¹⁰Be in the p3/2–p1/2 shell model with a Gaussian force

¹⁰Be is modelled as two protons and four neutrons outside an inert ⁴He core, in the finite basis of the orbits 0p3/2 and 0p1/2 at ε = 0 and 3 MeV. They interact only through the force v exp(−r₁₂²/(0.8 b)²), for oscillator orbitals of length b, with v = −40, −40, 0 and 0 MeV in triplet-even, singlet-even, triplet-odd and singlet-odd states. Bound the ground-state energy E, the lowest of 51 levels.

Bounds are rounded outwards (lower ones down, upper ones up). Gaps come from the printed numbers, and each set of other percentages is rounded to sum to 100%, counting any unlisted rest.

Diagonal elements of the interaction V, in MeV:
p3/2–p3/2, J = 0…3: −3.06, −1.88, −0.84, −2.53
p3/2–p1/2, J = 1, 2: −3.18, −2.53 (T = 0) and 0, −1.69 (T = 1)
p1/2–p1/2, J = 0, 1: −1.53, −2.04
Between J = 0 pairs in p3/2, p1/2, V ≈ [−3.06, −2.16; −2.16, −1.53].

Average over all determinants of protons (p3/2)², neutrons (p3/2)⁴. Pair counts times means of the unrounded V, isospin 0 then 1, are 5·(−2.335) + 10·(−1.211) for p3/2–p3/2. With Σε = 0, this centroid gives E ≤ −23.78.

H is the sum over 15 pairs of V + (ε₁ + ε₂)/5, whose lowest eigenvalues, with their (J, T), are at least −4.247 (0, 1), −4.207 (1, 0), −2.528 (3, 0) and −2.162 (2, 1). So E ≥ 15·(−4.247) ≥ −63.71. By Yang's bound one pair state holds at most 6·8/(2·12) = 2 pairs, so filling the multiplets gives E ≥ 6·(−4.247) + 6·(−4.207) + 3·(−2.528) ≥ −58.31.

Minimizing ⟨H⟩ over two-body density matrices that obey necessary conditions gives a lower bound. Coupled to good angular momentum, the matrix has 15 entries, with ⟨T²⟩ ≥ 2. D, Q and G require ⟨O†O⟩ ≥ 0 for O = aa, a†a† and a†a, and T1 and T2 require ⟨O†O + OO†⟩ ≥ 0 for a†a†a† and a†a†a, in blocks labelled by the rank and isospin of O. Where a row's optimum clearly violates a block not yet imposed, one is named. The last row gives up isospin averaging, to fix exactly Z = 2 valence protons.
conditions | blocks, largest size | E ≥ | gap | violated eigenvalue | time
D | 6, 3 | −63.691 | 655% | G(1, 0): −2.3 | 20 ms
DQ | 12, 3 | −62.740 | 637% | G(1, 0): −2.0 | 20 ms
DG | 14, 4 | −31.405 | 44% | Q(1, 0): −0.043 | 30 ms
DQG | 20, 4 | −31.264 | 42% | T1(1/2, 1/2): −0.17 | 40 ms
+T1 | 27, 5 | −29.429 | 6.8% | T2(1/2, 1/2): −0.015 | 40 ms
+T2 | 36, 17 | −29.356 | 5.4% | – | 90 ms
+sharp Z | 40, 33 | −29.081 | 0.23% | – | 0.2 s
From above, Hartree–Fock (60 ms) gives −26.197 and diagonalization (51 states, 10 ms) gives −29.069. So −29.081 ≤ E ≤ −29.069 MeV, with the lower bound from the +sharp Z row, whose own certificate isn't printed. Gaps to that upper bound are shares of 5.289 MeV, the trial state's gain below the centroid.

In the trial state, the DQG certificate's squares make up its gap of 2.195 MeV (G 87%, Q 13%). Of its 8 G blocks, these matter most. Listed, from unrounded values, are the lowest eigenvalue at the DQ optimum, the MeV lost if the block is dropped, its squares' value in the trial state, and the main transitions in its leading square.
block | eigenvalue | loss | value | transitions
(1, 0) | −2.00 | 9.5 | 0.09 | 56% p1/2→p3/2, 24% p3/2→p3/2, 13% p3/2→p1/2
(1, 1) | −0.33 | 0.66 | 1.75 | 49% p1/2→p3/2, 31% p3/2→p3/2, 15% p3/2→p1/2
(2, 0) | −1.61 | 0.19 | 0.06 | 71% p1/2→p3/2, 28% p3/2→p1/2

The orbits' occupations (uncertified), and the number of pairs in the fullest J = 0 isotriplet, with I the total spin:
optimum | p3/2 | p1/2 | pairs | ⟨I²⟩
DQ | 4.00 | 2.00 | 13.25 | −62.5
DQG | 4.93 | 1.07 | 2.47 | 0.0
+T1 | 5.30 | 0.70 | 2.47 | 0.0
+T2 | 5.33 | 0.67 | 2.48 | 0.2
Hartree–Fock | 5.37 | 0.63 | 1.65 | 5.6
diagonalization | 5.31 | 0.69 | 2.36 | 0

The lowest level of each of these spins, with the same H, has these two lower bounds and upper bound:
I | DQG | +T2, proton number fixed exactly | E ≤
0 | −31.27 | −29.09 | −29.06
2 | −29.67 | −26.99 | −26.70
4 | −25.51 | −21.85 | −21.84
Above the I = 0 level, I = 2 lies at 2.07 to 2.39 and I = 4 lies at 7.21 to 7.25 MeV.